¹⁰⁴Sn in the d5/2–g7/2–s1/2–d3/2–h11/2 shell model with a contact force, spin 0

¹⁰⁴Sn is modelled as four neutrons outside an inert ¹⁰⁰Sn core, in the finite basis of the orbits 1d5/2, 0g7/2, 2s1/2, 1d3/2 and 0h11/2 at ε = 0, 0.2, 2.4, 2.6 and 3 MeV. They interact only through the contact force −C b³ δ(r₁ − r₂), for oscillator orbitals of length b, with C = 60 MeV. Bound E, the lowest of the 69 levels with spin I = 0 and either parity.

Bounds are rounded outwards (lower ones down, upper ones up). Gaps come from the printed numbers.

Some diagonal elements of the interaction V, in MeV:
d5/2–d5/2, J = 0, 2, 4: −2.10, −0.48, −0.20
d5/2–g7/2, J = 1…6: 0, −0.07, 0, −0.16, 0, −0.44
d5/2–s1/2, J = 2, 3: −0.54, 0
g7/2–g7/2, J = 0, 2, 4, 6: −2.30, −0.55, −0.27, −0.13
g7/2–s1/2, J = 3, 4: 0, −0.25
s1/2–s1/2, J = 0: −1.92
Between J = 0 pairs in d5/2, g7/2, s1/2, d3/2, h11/2, V ≈ [−2.10, −1.09, −0.78, −1.71, −1.26; −1.09, −2.30, −0.55, −0.89, −2.43; −0.78, −0.55, −1.92, −0.64, −0.64; −1.71, −0.89, −0.64, −1.40, −1.03; −1.26, −2.43, −0.64, −1.03, −2.84].

Average over all determinants of (d5/2)⁴. Pair counts times means of the unrounded V are 6·(−0.420) for d5/2–d5/2. With Σε = 0, this centroid, taken without regard to spin, is −2.52.

H is the sum over 6 pairs of V + (ε₁ + ε₂)/3, whose lowest eigenvalues are at least −5.941 (J = 0⁺), −1.579 (J = 2⁺), −1.496 (J = 0⁺) and −0.736 (J = 4⁺). So E ≥ 6·(−5.941) ≥ −35.65. By Yang's bound one pair state holds at most 4·30/(2·32) = 15/8 pairs, so filling the multiplets gives E ≥ (15/8)·(−5.941) + (33/8)·(−1.579) ≥ −17.66.

Minimizing ⟨H⟩ over two-body density matrices that obey necessary conditions gives a lower bound. Coupled to good angular momentum, the matrix has 160 entries, with ⟨I²⟩ = 0. D, Q and G require ⟨O†O⟩ ≥ 0 for O = aa, a†a† and a†a, and T1 and T2 require ⟨O†O + OO†⟩ ≥ 0 for a†a†a† and a†a†a, in blocks labelled by the rank and parity of O. Where a row's optimum clearly violates a block not yet imposed, one is named.
conditions | blocks, largest size | E ≥ | gap | violated eigenvalue | time
D | 17, 9 | −26.102 | 243% | G(1⁺): −0.37 | 50 ms
DQ | 34, 9 | −26.102 | 243% | G(1⁺): −0.37 | 0.1 s
DG | 37, 14 | −9.438 | 0.64% | T2(5/2⁺): −0.013 | 0.3 s
DQG | 54, 14 | −9.438 | 0.64% | T2(5/2⁺): −0.013 | 0.3 s
+T1 | 81, 37 | −9.438 | 0.64% | T2(5/2⁺): −0.013 | 2 s
+T2 | 112, 118 | −9.397 | 0.044% | – | 32 s
From above, seniority 0 (14 states, 20 ms) gives −9.392 and diagonalization in the better parity sector (1,504 states, 50 ms) gives −9.394. So −9.397 ≤ E ≤ −9.394 MeV, with the lower bound from the +T2 row, whose own certificate isn't printed. Gaps to that upper bound are shares of 6.874 MeV, the trial state's gain below the centroid.

In the trial state, the DQG certificate's squares make up its gap of 0.044 MeV (D 87%, G 13%). Of its 20 G blocks, these matter most. Listed, from unrounded values, are the lowest eigenvalue at the DQ optimum, the MeV lost if the block is dropped, its squares' value in the trial state, and the main transitions in its leading square (where that is well determined).
block | eigenvalue | loss | value | transitions
(1⁺) | −0.37 | 1.3 | <0.001 | –
(3⁺) | −0.37 | 0.41 | <0.001 | 48% h11/2→h11/2, 22% d5/2→d5/2, 9% s1/2→d5/2
(5⁺) | −0.37 | 0.14 | <0.001 | 62% h11/2→h11/2, 17% d5/2→d5/2, 9% g7/2→d5/2

The orbits' occupations (uncertified), and the number of pairs in the fullest J = 0 state:
optimum | d5/2 | g7/2 | s1/2 | d3/2 | h11/2 | pairs
DQ | 1.11 | 1.28 | 0.28 | 0.49 | 0.84 | 4.62
DQG | 1.55 | 1.63 | 0.10 | 0.25 | 0.48 | 1.81
+T1 | 1.55 | 1.63 | 0.10 | 0.25 | 0.48 | 1.81
+T2 | 1.53 | 1.63 | 0.11 | 0.25 | 0.48 | 1.81
seniority 0 | 1.53 | 1.63 | 0.11 | 0.25 | 0.48 | 1.81
diagonalization | 1.53 | 1.63 | 0.11 | 0.25 | 0.48 | 1.81

With ⟨H⟩ ≤ −9.39 added, the last rung proves that the lowest state has, on average, 1.42 to 1.64 nucleons in d5/2, 1.52 to 1.74 in g7/2, 0.08 to 0.14 in s1/2, 0.21 to 0.29 in d3/2 and 0.43 to 0.54 in h11/2. So d5/2 holds at least 2.36 fewer than the 4 of simple filling.